Stability against breakup of charges (−1, −1, +2, +1) of masses (10, 2, 1, 1)

Four point charges move in continuous three-dimensional space, with H = Σ pᵢ²/2mᵢ + Σᵢ<ⱼ qᵢqⱼ/rᵢⱼ and ħ = 1. Particles 1 to 4 have charges −1, −1, +2, +1 and masses 10, 2, 1, 1. E is the bottom of the spectrum, at zero total momentum. Labels such as 13 name groups of particles. Is there a bound state, and by how much?

All bounds are rounded outwards (lower ones down, upper ones up). Percentages come from the printed numbers and, except the first trial function's, are rounded down.

By the HVZ theorem the continuum starts at the lowest breakup into two fragments. A trial energy proves binding only against lower bounds on those. A fragment with no attraction counts as 0, and a pair with attraction −g/r and ν = 1/mᵢ + 1/mⱼ has −g²/(2ν). Triples are bounded below by a verified local energy (Barta) or by their pairs. Upper bounds come from Gaussians or from their own breakups. Rounded outwards:
13: g = 2, ν = 1.1, energy [−1.8181819, −1.8181818]
14: g = 1, ν = 1.1, energy [−0.4545455, −0.4545454]
23: g = 2, ν = 1.5, energy [−1.3333334, −1.3333333]
24: g = 1, ν = 1.5, energy [−0.3333334, −0.3333333]
123: [−2.4900400, −2.4853189], at least 36% below its pair 13
124: [−0.4563900, −0.4545454], not shown to be below its pair 14
134: [−1.8212200, −1.8181818], not shown to be below its pair 13
234: [−1.3351500, −1.3333333], not shown to be below its pair 23

The breakups are:
fragments | their charges | energy
123 + 4 | 0, +1 | [−2.4900400, −2.4853189]
13 + 24 | +1, 0 | [−2.1515153, −2.1515151]
134 + 2 | +2, −1 | [−1.8212200, −1.8181818]
14 + 23 | 0, +1 | [−1.7878789, −1.7878787]
234 + 1 | +2, −1 | [−1.3351500, −1.3333333]
124 + 3 | −1, +2 | [−0.4563900, −0.4545454]
12 + 34 | −2, +3 | 0
The lowest is 123 + 4.

A first trial function is exp(−Σ aᵢⱼrᵢⱼ²), with a₁₃ = 0.86, a₁₄ = 0.0016, a₂₃ = 0.20, a₂₄ = 8.5×10⁻⁴ and the rest zero. Its kinetic energy is (3/2)Σaν ≈ (3/2)(0.86 × 1.1 + 0.0016 × 1.1 + 0.20 × 1.5 + 8.5×10⁻⁴ × 1.5) ≈ 1.874. Each ⟨1/r⟩ is √(8/(πΩ)), where Ω is the pair's resistance in a network of conductances aᵢⱼ: Ω₁₂ = 6.142, Ω₁₃ = 1.162, Ω₁₄ = 408.9, Ω₂₃ = 4.986, Ω₂₄ = 410.8, Ω₃₄ = 409.3. The potential energy is 0.6439 − 2 × 1.480 − 0.07892 − 2 × 0.7147 − 0.07873 + 2 × 0.07888 ≈ −3.745. The total, about −1.871, is 25% short of −2.4900400.

Sums of such Gaussians, with every aᵢⱼ locally optimized as a random search adds terms, under a growing cap on their widths, give in ball arithmetic the upper bounds U. Margins are relative, and rounded down.
Gaussians | U | margin below −2.4900400 | below −2.4853189 (no proof) | seconds
1 | −2.03876 | −18.2% | −18.0% | 0.06
3 | −2.38184 | −4.35% | −4.17% | 0.2
8 | −2.47202 | −0.724% | −0.536% | 0.5
20 | −2.4844195 | −0.226% | −0.0362% | 1.3
60 | −2.4852773 | −0.192% | −0.00168% | 2.8
200 | −2.4853118 | −0.190% | −2.86×10⁻⁴% | 10

The best U stays 7.1×10⁻⁶ above the fragments' upper bound, with ⟨r₂₄⟩ = 180 in the last trial state. So no binding is found, though these bounds don't exclude it. A separate splitting of H into triples gives E ≥ −2.5868, so the binding energy is at most 0.102.